Casimir bounds for spins 5/2 on a polyhedron of 8 quadrilaterals and 4 pentagons

All 16 sites have spin s = 5/2. H = Σ J Sᵢ·Sⱼ over 26 bonds:
J = 1 on the path 1–2–…–16, 1–4, 1–10, 2–8, 3–6, 4–11, 5–12, 6–14, 7–15, 9–15, 10–16, 13–16
Bound E₀, the lowest of its 2.8×10¹² energies, by splitting H into solvable pieces.

Bounds, including those in the coupled state's steps, are rounded outwards (lower ones down, upper ones up). Gaps, the slack and its shares come from the printed numbers.

If H is a sum of pieces, E₀ is at least the sum of their lowest eigenvalues. S(A) sums the spins on the sites A, so S(A)² = Σ s(s+1) + 2Σ Sᵢ·Sⱼ. Two such spins of sizes a and b, coupled to c (written a ⊗ b → c), have S(A)·S(B) = [c(c+1) − a(a+1) − b(b+1)]/2. Images are under the 8 symmetries generated by (1 3)(5 11)(6 10)(7 9)(14 16), (1 5)(2 12)(3 11)(6 10)(7 16)(8 13)(9 14) and (1 7)(2 8)(3 9)(4 15)(5 16)(6 10)(11 14)(12 13).

Minimizing each bond, E₀ ≥ −26×(5/2)×(5/2 + 1) = −227.5. That would need S₄·S(1,3,5,11) = −4×8.75 = −35, below its minimum −27.5.

A star is a site with some of its neighbours. A linear program shares the couplings among stars:
  0.5 S₄·S(1,3,5,11) ≥ −0.5×(5/2)×(10 + 1) = −13.75; likewise S₁₅·S(7,9,14,16)
  0.5 S₆·S(3,5,7,14) ≥ −0.5×(5/2)×(10 + 1) = −13.75; likewise S₁₀·S(1,9,11,16)
  0.5 S₁·S(2,4,10) ≥ −0.5×(5/2)×(15/2 + 1) = −10.625 [8 images]
  0.5 S₂·S(1,3,8) ≥ −0.5×(5/2)×(15/2 + 1) = −10.625; likewise S₈·S(2,7,9), S₁₂·S(5,11,13) and S₁₃·S(12,14,16)
Pairs in several pieces get their full J: 2×0.5 = 1 on 1–2, 1–4, 1–10, 2–8 (and pairs equivalent by symmetry). So E₀ ≥ −2×13.75 − 2×13.75 − 8×10.625 − 4×10.625 = −182.5. Bicliques such as S(1,3)·S(2,4) gain nothing.

S(A)², S(B)² and S(A)·S(B) commute, so mixed pieces are solvable too, bonded or not:
  S₄·S(1,3,5,11) ≥ −(5/2)×(10 + 1) = −27.5; likewise S₁₅·S(7,9,14,16)
  S₆·S(3,5,7,14) + 0.132 S(3,5,7,14)² is least at 5/2 ⊗ 9 → 13/2: (−25) + 0.132×90 = −13.12 [2 images]
  −0.264 S(1,2)·S(8,9) + 0.11 S(1,2)² + 0.11 S(8,9)² is least at 5 ⊗ 5 → 10: −0.264×25 + 0.11×30 + 0.11×30 = 0 [4 images]
  0.764 S₂·S(1,3,8) + 0.132 S(1,3,8)² is least at 5/2 ⊗ 13/2 → 4: 0.764×(−18.75) + 0.132×48.75 = −7.89 [4 images]
  0.016 S₂·S(1,3) − 0.132 S(1,3)² is least at 5/2 ⊗ 5 → 5/2: 0.016×(−15) − 0.132×30 = −4.2 [4 images]
  −0.264 S₁·S₁₁ ≥ −0.264×(5/2)×(5/2) = −1.65; likewise S₃·S₅, S₇·S₁₄ and S₉·S₁₆
  −0.264 S₁·S₁₆ ≥ −0.264×(5/2)×(5/2) = −1.65; likewise S₃·S₁₄, S₅·S₇ and S₉·S₁₁
Pairs in several pieces get their full J: 0.764 + 0.22 + 0.016 = 1 on 1–2; 0.264 − 0.264 = 0 on 1–3, 1–8, 1–9, 1–11, 1–16; 2×0.764 − 2×0.264 = 1 on 2–8 (and pairs equivalent by symmetry). Subtract the squares' s(s+1) terms, 3.344×8.75 = 29.26. So E₀ ≥ −2×27.5 − 2×13.12 − 4×7.89 − 4×4.2 − 4×1.65 − 4×1.65 − 29.26 = −172.06.

Any state's mean energy bounds E₀ from above. A collinear state with 2, 4, 6, 8, 10, 12, 13, 15 down frustrates 2–8, 12–13 and gives −24×6.25 + 2×6.25 = −137.5. In a coupled state Sᵢ acts as gᵢS(A) (projection theorem), with g = 1 at first. Joining A to B adds the energy K times the product S(A)·S(B), where K = Σ J gᵢgⱼ over the bonds between them:
  Align S(1,3) to 5: g = 1/2.
  Align S(2,4) to 5: g = 1/2.
  Align S(5,11) to 5: g = 1/2.
  Align S(6,10) to 5: g = 1/2.
  Align S(7,9) to 5: g = 1/2.
  Align S(13,15) to 5: g = 1/2.
  S(7,9) with S₈, 5 ⊗ 5/2 → 5/2: product (8.75 − 30 − 8.75)/2 = −15, K = 2×1×(1/2) = 1, energy −15; g scales by (30 − 15)/8.75 = 12/7 and −5/7.
  S(7,8,9) with S₁₄, 5/2 ⊗ 5/2 → 5: product (30 − 8.75 − 8.75)/2 = 6.25, K = 0, energy 0; g scales by 1/2 and 1/2.
  S(5,11) with S₁₂, 5 ⊗ 5/2 → 5/2: product (8.75 − 30 − 8.75)/2 = −15, K = 2×1×(1/2) = 1, energy −15; g scales by (30 − 15)/8.75 = 12/7 and −5/7.
  S(7,8,9,14) with S₁₆, 5 ⊗ 5/2 → 15/2: product (63.75 − 30 − 8.75)/2 = 12.5, K = 0, energy 0; g scales by (30 + 12.5)/63.75 = 2/3 and 1/3.
  S(1,3) with S(5,11,12), 5 ⊗ 5/2 → 15/2: product (63.75 − 30 − 8.75)/2 = 12.5, K = 0, energy 0; g scales by (30 + 12.5)/63.75 = 2/3 and 1/3.
  S(1,3,5,11,12) with S(2,4), 15/2 ⊗ 5 → 5/2: product (8.75 − 63.75 − 30)/2 = −42.5, K = 4×1×(1/3)×(1/2) + 2×1×(2/7)×(1/2) = 20/21, energy −850/21; g scales by (63.75 − 42.5)/8.75 = 17/7 and −10/7.
  S(7,8,9,14,16) with S(13,15), 15/2 ⊗ 5 → 5/2: product (8.75 − 63.75 − 30)/2 = −42.5, K = 2×1×(2/7)×(1/2) + 4×1×(1/3)×(1/2) = 20/21, energy −850/21; g scales by (63.75 − 42.5)/8.75 = 17/7 and −10/7.
  S(1…5,11,12) with S(7,8,9,13,14,15,16), 5/2 ⊗ 5/2 → 5: product (30 − 8.75 − 8.75)/2 = 6.25, K = 2×1×(−5/7)×(−85/147) = 850/1029, energy < 5.163; g scales by 1/2 and 1/2.
  S(1…5,7,8,9,11…16) with S(6,10), 5 ⊗ 5 → 0: product (0 − 30 − 30)/2 = −30, K = 4×1×(17/42)×(1/2) + 4×1×(17/49)×(1/2) = 221/147, energy −2210/49.
So E₀ ≤ −2×15 − 2×850/21 + 5.163 − 2210/49 < −150.89, with S = 0.

method | certified E₀ | relative gap to −158.18
26 bonds | ≥ −227.50 | 44%
+ 92 stars | ≥ −182.50 | 15%
+ 8 bicliques | ≥ −182.50 | 15%
24 pieces as above | ≥ −172.06 | 8.8%
best mixed pieces found on pairs, ≤ 6 connected sites, stars or bicliques (0.3 s) | ≥ −169.88 | 7.4%
SDP, ⟨O†O⟩ ≥ 0 for O linear in the spins (24 moments, <0.1 s) | ≥ −200.17 | 27%
SDP, O quadratic (1038 moments, 2 s) | ≥ −159.67 | 0.94%
collinear | ≤ −137.50 | 13%
coupled | ≤ −150.89 | 4.6%
matrix-product state (80 multiplets kept, S = 2, 11 s) | ≤ −158.18 | 0

Uncertified ⟨Sᵢ·Sⱼ⟩, averaged over images, in the matrix-product state (coupled state in brackets): −6.57 (−7.29) on 1–2, −6.72 (−6.58) on 1–4, −5.95 (−5.64) on 1–10, −2.13 (2.58) on 2–8. The last split's slack, −158.18 + 172.06 = 13.88, divides among its pieces by how far their means in that state (from unrounded correlations) exceed their minima:
piece | mean | minimum | share with images
−0.264 S(1,2)·S(8,9) + 0.11 S(1,2)² + 0.11 S(8,9)² | 1.11 | 0 | 32%
0.764 S₂·S(1,3,8) + 0.132 S(1,3,8)² | −7.02 | −7.89 | 25%
−0.264 S₁·S₁₆ | −0.87 | −1.65 | 22%
S₄·S(1,3,5,11) | −26.88 | −27.5 | 9%
S₆·S(3,5,7,14) + 0.132 S(3,5,7,14)² | −12.63 | −13.12 | 7%
−0.264 S₁·S₁₁ | −1.563 | −1.65 | 3%
0.016 S₂·S(1,3) − 0.132 S(1,3)² | −4.133 | −4.2 | 2%